Barta bounds for the 3dδ level of MgH¹²⁺ at R = 0.4

An electron in ℝ³ has H = −½Δ − 12/r_A − 1/r_B in atomic units, with A and B fixed 0.4 apart. With ξ = (r_A+r_B)/0.4 and η = (r_B−r_A)/0.4, 3dδ is ρ²e^(2iφ)f(ξ)g(η), in cylindrical ρ and φ, where f has no node and g has no node. We enclose its energy E without any integral.

Bounds are rounded outwards (lower ones down, upper ones up). Gaps come from the printed bounds.

The atomic ψ = ρ²e^(2iφ)exp(−4r_A) has Hψ/ψ = −8 − 1/r_B, which has no floor. With both cusps, ρ²e^(2iφ)exp(−4r_A − (1/3)r_B) has Hψ/ψ = −145/18 − (4/3)cos θ, where AB subtends θ at the electron, so −169/18 ≤ E ≤ −121/18.

For E = −(25/2)p², 2r_Ar_B(H−E) acts on fg as the sum of
X = −(ξ²−1)∂² − 6ξ∂ + p²(ξ²−1) − 5.2ξ and Y = −(1−η²)∂² + 6η∂ + p²(1−η²) − 4.4η.
X's lowest eigenvalue α and Y's lowest β grow with p and cancel at 3dδ, so α + β ≥ 0 at some p proves E ≥ −(25/2)p². By Barta's inequality they lie within the ranges of Xf/f and Yg/g for positive trial functions.

From below, take p = 0.87, t = (ξ−1)/(ξ+1) in [0,1), and f = (ξ+1)^(−0.01) e^(−0.87ξ). Then Xf/f has the term (1.74×2.99 − 5.2)ξ ≥ 0.0026, and the rest is 0.047 + 0.020t, which runs from 0.047 at t = 0 to 0.067 at 1. Adding the ξ term's 0.0026, α ≥ 0.05.
Put g = exp(∫v dη) with v = 0.73. Then Yg/g = 0.757 − 4.4η − 0.757η² − (1−η²)(0.533) + 6η(0.73)
= 0.224 − 0.02η − 0.224η²,
whose turning and end values are 0.020 at η = −1, 0.224 at −0.04 and −0.020 at 1. So β ≥ −0.02, α + β ≥ 0.03, and E ≥ −(25/2)(0.87)² ≥ −9.47. Here and below, coefficients are shown rounded, but each step and value uses the exact ones.

From above, take p = 0.854, and f = (ξ+1)^(0.04) e^(−0.854ξ). Then Xf/f has the term (1.708×3.04 − 5.2)ξ ≤ −0.00768, and the rest is −0.1883 − 0.0816t, which runs from −0.1883 at t = 0 to −0.2699 at 1. Adding the ξ term's −0.00768, α ≤ −0.196.
Put g = exp(∫v dη) with v = 0.75. Then Yg/g = 0.7293 − 4.4η − 0.7293η² − (1−η²)(0.5625) + 6η(0.75)
= 0.1668 + 0.1η − 0.1668η²,
whose turning and end values are −0.1000 at η = −1, 0.1818 at 0.30 and 0.1000 at 1. So β ≤ 0.182, α + β ≤ −0.014, and E ≤ −(25/2)(0.854)² ≤ −9.116.

At p = 0.87, β's floor −0.02 becomes −4.40 without the coefficient 0.73.

Tuning p and the polynomials in the two exponents, of the listed degrees in t and η, gives these bounds on E. It starts from a fit to the finite-difference results below. The slack is how far the floors lie under α and β at the true p.
degrees | lower | upper | gap/(−E) | slack under α, β | time
0, 0 | −17.8 | −5.2 | 137% | 0.03, 5 | 2 ms
0, 1 | −9.39 | −9.14 | 2.7% | 0.03, 0.2 | 20 ms
1, 2 | −9.218 | −9.205 | 0.14% | 0.0002, 0.006 | 40 ms
1, 3 | −9.2123 | −9.2090 | 0.036% | 0.0002, 0.0006 | 40 ms
2, 4 | −9.211499 | −9.211466 | 0.00036% | 2×10⁻⁶, 2×10⁻⁵ | 50 ms
3, 6 | −9.21148031 | −9.21148026 | 5.4×10⁻⁷% | <10⁻⁶, <10⁻⁶ | 60 ms

Finite differences, uncertified, give E ≈ −9.21148 and α = −β ≈ −0.1651.